The lowest band of a two-dimensional electron in a reversing magnetic field

H = −∂²/∂x² + (−i∂/∂y − A(x))² acts in the continuum plane. The field B = A′ is −2 for x < 0, 0.5 for 0 < x < 1 and 1 for x > 1, and A(0) = 0. Enclose E, the bottom of the spectrum.

Bounds are rounded outwards (lower ones down, upper ones up), and the least values of G and the parabolas' minima are rounded down. Gaps come from the printed numbers.

Here A = −2x, ½x and x − 0.5 in turn. For ψ = e^(iky)f(x), the potential for f is (A − k)², with lowest level E(k). The commutator of the two velocities gives H ≥ −B ≥ −1. Dropping the field altogether gives 0.

From above, take f = 21 + 8x − 4x² on −1.5 < x < 3.5, and 0 elsewhere.
x | ∫f² | ∫f′² | ∫Af² | ∫A²f²
−1.5 to 0 | 1359/5 | 312 | 4563/20 | 10287/35
0 to 1 | 8423/15 | 64/3 | 8891/60 | 21191/420
1 to 3.5 | 2500/3 | 1000/3 | 25625/24 | 269375/168
The best k is ⟨A⟩ ≈ 0.86643, with energy 0.4000 + 1.1687 − 0.7507, so E ≤ 0.818.

At k = 0.7, for any continuous F, expanding ∫(f′ + Ff)² ≥ 0 bounds E(k) by the least of G = F′ − F² + (A − 0.7)².
x | F | G | least
below −1 | 0.16 + 1.8x | 2.2644 + 2.224x + 0.76x² | 0.637
−1 to −0.75 | −0.04 + 1.6x | 2.0884 + 2.928x + 1.44x² | 0.600
−0.75 to −0.5 | −0.13 + 1.48x | 1.9531 + 3.1848x + 1.8096x² | 0.582
−0.5 to −0.25 | −0.23 + 1.28x | 1.7171 + 3.3888x + 2.3616x² | 0.613
−0.25 to 0 | −0.33 + 0.88x | 1.2611 + 3.3808x + 3.2256x² | 0.617
0 to 0.25 | −0.33 + 0.32x | 0.7011 − 0.4888x + 0.1476x² | 0.588
0.25 to 0.5 | −0.35 + 0.4x | 0.7675 − 0.42x + 0.09x² | 0.580
0.5 to 0.75 | −0.39 + 0.48x | 0.8179 − 0.3256x + 0.0196x² | 0.584
0.75 to 1 | −0.45 + 0.56x | 0.8475 − 0.196x − 0.0636x² | 0.587
1 to 1.25 | −0.57 + 0.68x | 1.7951 − 1.6248x + 0.5376x² | 0.604
1.25 to 1.5 | −0.62 + 0.72x | 1.7756 − 1.5072x + 0.4816x² | 0.598
1.5 to 1.75 | −0.62 + 0.72x | 1.7756 − 1.5072x + 0.4816x² | 0.596
1.75 to 2 | −0.62 + 0.72x | 1.7756 − 1.5072x + 0.4816x² | 0.612
2 to 2.25 | −0.46 + 0.64x | 1.8684 − 1.8112x + 0.5904x² | 0.607
2.25 to 2.5 | −0.01 + 0.44x | 1.8799 − 2.3912x + 0.8064x² | 0.582
above 2.5 | −1.41 + x | 0.4519 + 0.42x | 1.501
So E(0.7) ≥ 0.580, against an uncertified estimate of 0.685.

Outside −4 ≤ k ≤ 4.5, |A − k| ≥ 4 for 0 ≤ x ≤ 1. Any zero of A − k then has 2.5 magnetic lengths of uniform field on each side. Cut out with Neumann ends, that oscillator starts above 0.98|B|, and the potential is higher everywhere else, so E(k) ≥ 0.98. In between, E(k) − k² is a minimum of functions linear in k, so it's concave and lies above its chords. Fine step potentials bound E(k) at each node:
k | E(k) ≥ | parabola below E back to the last node (rounded) | its minimum
−4 | 19.918 | – | –
0 | 1.019 | k² − 0.7248k + 1.0190 | 1.019 at 0
0.6 | 0.690 | k² − 1.1483k + 1.0190 | 0.689 at 0.57
0.7 | 0.685 | k² − 1.3500k + 1.1400 | 0.684 at 0.68
0.77 | 0.688 | k² − 1.4271k + 1.1940 | 0.684 at 0.714
1 | 0.734 | k² − 1.5700k + 1.3040 | 0.687 at 0.79
1.3 | 0.838 | k² − 1.9533k + 1.6873 | 0.734 at 1
1.8 | 0.967 | k² − 2.8420k + 2.8426 | 0.823 at 1.42
2.7 | 0.999 | k² − 4.4644k + 5.7630 | 0.780 at 2.23
3.6 | 0.999 | k² − 6.3000k + 10.7190 | 0.796 at 3.15
4.5 | 0.999 | k² − 8.1000k + 17.1990 | 0.796 at 4.05
The weakest stretch, 0.6 to 0.7, gives E ≥ 0.684.

Finite elements at k = 0.692 give E ≤ 0.68520. Adding nodes where the bound is weakest, with each E(k) bounded to five places:
nodes | weakest k | lower | gap/max abs(B) | seconds
2 | 1.36 | −8.9 | 4.8 | 0.9
4 | 1.77 | 0.13 | 0.28 | 1
7 | 0.64 | 0.606 | 0.040 | 2
11 | 0.68 | 0.68456 | 3.2e-4 | 3
13 | 0.69 | 0.68508 | 6.0e-5 | 4
With 13 nodes, the parabolas stay above the unrounded upper bound outside [0.6, 0.71], so any minimizing k lies there.

At k = 0.692, ⟨x⟩ ≈ 0.75, ⟨(A − k)²⟩ ≈ 0.305 and E″ ≈ 1.2, and the regions hold 0.1929, 0.4178 and 0.3893 of the state (uncertified). The band dips at least 0.314 below the bulk Landau level 1.